Ground-state phase diagram of the 3-state Potts model on the fcc lattice

The infinite fcc lattice consists of the integer points (x, y, z) with x + y + z even, with metric R² = x² + y² + z². Each site has one of 3 colours s, and H = Σ J δ(sᵢ, sⱼ), counting each pair once, with couplings labelled by symmetry class.

class | R² | example | pairs per site
1 | 2 | (0,0,0) to (1,1,0) | 6
4 | 8 | (0,0,0) to (2,2,0) | 6

Bound the ground-state energy per site, E₀, for all real J₁ and J₄.

With spatial averages P = ⟨δ(sᵢ, sⱼ)⟩, the energy per site is E = 6J₁P₁ + 6J₄P₄. An inequality that holds in every state of a small cluster can be averaged over all the cluster's symmetry images. That makes it a linear constraint on these moments in any configuration, periodic or not. Below, a, b, c, … are the values on a cluster's sites, in order, and brackets give the classes of their pairs.

On the straight row a (0,0,0), b (1,1,0), c (2,2,0) [ab, bc in class 1; ac in 4], weights 1, −1, 1 give ⟨Σ N²⟩ = 3 − 4P₁ + 2P₄ ≥ 1, or L₁ = 1 − 2P₁ + P₄ ≥ 0. Here N is the total weight of the sites of one colour, and 3 integers with a given sum have the least Σ N² when as equal as possible.
On the regular tetrahedron a (0,0,0), b (2,2,0), c (2,0,2), d (0,2,2) [all pairs in class 4], unit weights give ⟨Σ N²⟩ = 4 + 12P₄ ≥ 4+1+1, or L₂ = −1 + 6P₄ ≥ 0.
On the regular tetrahedron a (0,0,0), b (1,1,0), c (1,0,1), d (0,1,1) [all pairs in class 1], unit weights give ⟨Σ N²⟩ = 4 + 12P₁ ≥ 4+1+1, or L₃ = −1 + 6P₁ ≥ 0.

These, with the obvious 1 − P₄ ≥ 0, enclose a polygon with 4 vertices. As E is linear, its least value at a vertex bounds E₀ from below.

vertex | k with Lₖ = 0 | P₁ | P₄ | E
I | 1 | 1 | 1 | 6J₁ + 6J₄
II | 2, 3 | 1/6 | 1/6 | J₁ + J₄
III | 3 | 1/6 | 1 | J₁ + 6J₄
IV | 1, 2 | 7/12 | 1/6 | (7J₁ + 2J₄)/2

Periodic structures realize these:
I: colour 1 everywhere.
II: colour 1 where x − z ≡ 0 mod 3; colour 2 for 2; otherwise colour 3 (3-site cell).
III: colour 1 at (0,0,0); colour 2 at (1,0,1); otherwise colour 3, with periods (2,0,0), (0,2,0), (0,0,2) (4-site cell).

No structure was found for IV, so the bounds do not meet everywhere. At J₁ = −1, J₄ = 1, for example, IV and I give −5/2 ≤ E₀ ≤ 0, a gap of 50% of the range of the realized vertices' energies, 0 to 5. A structure found away from the vertices narrows this gap. A realized vertex is a ground state wherever no adjacent vertex (in brackets) is lower:
I: J₁ ≤ 0 (III), J₁ + 2J₄ ≤ 0 (IV).
II: J₄ ≥ 0 (III), J₁ ≥ 0 (IV).
III: J₁ ≥ 0 (I), J₄ ≤ 0 (II).

The last table starts from the box in which each moment has its own range, and admits the Lₖ by cluster size. It counts the region's vertices and those that a structure realizes. The searches whose results were kept took 0.3 s.

inequalities | vertices | realized | relative area
none | 4 | 1 | 1.92
up to 3 sites | 4 | 1 | 1.44
up to 4 sites | 4 | 3 | 1.00